Temple's bound with a proved gap for a 12-site piece of the triangular lattice in the Hubbard model

The sites, with one orbital each, lie on a triangular grid:

     1
   2   3   4
 5   6       7   8
       9  10  11
            12

The 18 nearest-neighbour bonds are 1–2–3–4, 5–6, 7–8, 9–10–11–12, 1–3, 2–5, 2–6, 3–6, 4–7, 6–9, 7–10, 7–11, 8–11 and 10–12. The Hamiltonian is H = −t Σ hᵢⱼ + U Σ nᵢ↑nᵢ↓, where hᵢⱼ = Σσ (c†ᵢσ cⱼσ + h.c.) hops along a bond. Here t = −1 and U = 1, so energies are in units of |t|.

With five electrons and total spin 1/2, this finite lattice model has 8,580 multiplets, with energies E₀ ≤ E₁ ≤ …. We bound E₀ from both sides, using only products of the Hamiltonian with vectors.

Bounds are rounded outwards: lower ones (including Temple's ρ) down, and upper ones (the mean energies) up. Differences and percentages come from the printed numbers.

Temple's inequality says that a state with mean energy m and variance σ² gives E₀ ≥ m − σ²/(ρ − m), provided that m < ρ ≤ E₁. It follows from ⟨(H − E₀)(H − ρ)⟩ ≥ 0. A Ritz value for E₁ is an upper bound, so it can't serve as ρ. But the repulsion is positive, so no level Eⱼ falls as U grows, and at U = 0 all are known. The one-electron levels are −2.3028, −1.6180 (twice), −1.4728, −1.2361, −0.4626, 0, 0.6180 (twice), 1.3028, 2.9354 and 3.2361. Listing their occupations from the lowest up, the free doublets begin:

level | occupations | energy
E₀–E₁ | 212, 221 | −9.4596
E₂–E₅ | 2201, 2111, 2021 | −9.3144
E₆–E₇ | 2102, 2012 | −9.1692
E₈–E₁₁ | 21101, 22001, 20201 | −9.0777
E₁₂–E₁₅ | 21011, 20111 | −8.9325
E₁₆ | 20021 | −8.7873
E₁₇ | 122 | −8.7748
E₁₈–E₁₉ | 21002, 20102 | −8.6958

The free E₁ gives ρ = −9.460, but at U = 1 the best trial state has m = −9.031289, which is above it. So start from E₁₈ ≥ −8.696 and raise U in steps, with the start and the steps planned from the numerical low spectrum up to the final U. Eⱼ ≥ x means that at most j levels lie below x, so finding i of them in a window under x leaves at most j − i below the window, there and at all larger U. Residuals verify each value to 10⁻⁴ (0.7 s in all, without the planning).

U | known | eigenvalues found below that | conclusion
0.1 | E₁₈ ≥ −8.696 | −8.7182, −8.7355 | E₁₆ ≥ −8.736
0.3 | E₁₆ ≥ −8.736 | −8.7424, −8.7706, −8.7915, −8.7926 | E₁₂ ≥ −8.793
0.4 | E₁₂ ≥ −8.793 | −8.8194, −8.8420, −8.8643, −8.8746 | E₈ ≥ −8.875
0.6 | E₈ ≥ −8.875 | −8.8812, −8.8830 | E₆ ≥ −8.884
0.7 | E₆ ≥ −8.884 | −8.8948, −8.9325 | E₄ ≥ −8.933
0.8 | E₄ ≥ −8.933 | −8.95094 | E₃ ≥ −8.952
0.9 | E₃ ≥ −8.952 | −8.9688, −8.9730 | E₁ ≥ −8.974

So ρ = −8.974 is valid at U = 1, whereas such a chain from E₁₂ or E₁₆ is estimated to end near −9.12 or −9.02. The trial states are Lanczos vectors grown from the best combination of the two lowest free doublets, which has Σ⟨nᵢ↑nᵢ↓⟩ = 0.585, and so m ≈ −9.4596 + 1×0.585. The tridiagonal matrix begins with −8.87, −3.40, −2.89, −2.20, 1.91 on its diagonal and 0.62, 2.92, 3.57, 4.38 beside it. Lehmann's bound is Temple's for the vector of the same Krylov space that makes it highest. Widths are shares of the 0.157 that m gains in all.

Lanczos steps | m ≥ E₀ | σ² | ρ − m | Temple | width | Lehmann | width
0 | −8.874 | 0.380 | −0.100 | no bound | – | no bound | –
1 | −8.942 | 0.104 | −0.032 | no bound | – | no bound | –
2 | −8.965 | 0.0631 | −0.009 | no bound | – | no bound | –
3 | −8.98119 | 0.0734 | 0.00719 | −19.2 | 6509% | −16.0 | 4471%
4 | −8.9929 | 0.0620 | 0.0189 | −12.3 | 2106% | −10.50 | 960%
6 | −9.0144 | 0.0454 | 0.0404 | −10.14 | 717% | −9.38 | 233%
8 | −9.025 | 0.0134 | 0.051 | −9.29 | 169% | −9.13 | 67%
10 | −9.0291 | 0.00638 | 0.0551 | −9.15 | 77% | −9.067 | 24%
12 | −9.0306 | 0.002344 | 0.0566 | −9.073 | 27% | −9.047 | 10%
15 | −9.031163 | 0.000328 | 0.057163 | −9.0370 | 3.7% | −9.0336 | 1.6%
20 | −9.031277 | 0.0000392 | 0.057277 | −9.03197 | 0.44% | −9.03149 | 0.14%
25 | −9.031289 | 0.0000011 | 0.057289 | −9.031309 | 0.013% | −9.031301 | 0.0076%

Taking E₀ ≈ −9.031289, after 10 steps the upper bound is off by 0.0022 and Temple's by 0.12. The inequality allows the admixed states to sit at ρ, 0.0573 above E₀, while their typical excitation energy σ²/(m − E₀) is 0.00638/0.0022 ≈ 2.9. The numerical E₁ ≈ −8.938 in place of ρ would narrow Temple's last bracket by a factor of 1.63. Temple's last bound is −9.031309, and Lehmann's best gives −9.031301 ≤ E₀ ≤ −9.031289. This doublet is nondegenerate, with the next at least 0.057289 higher.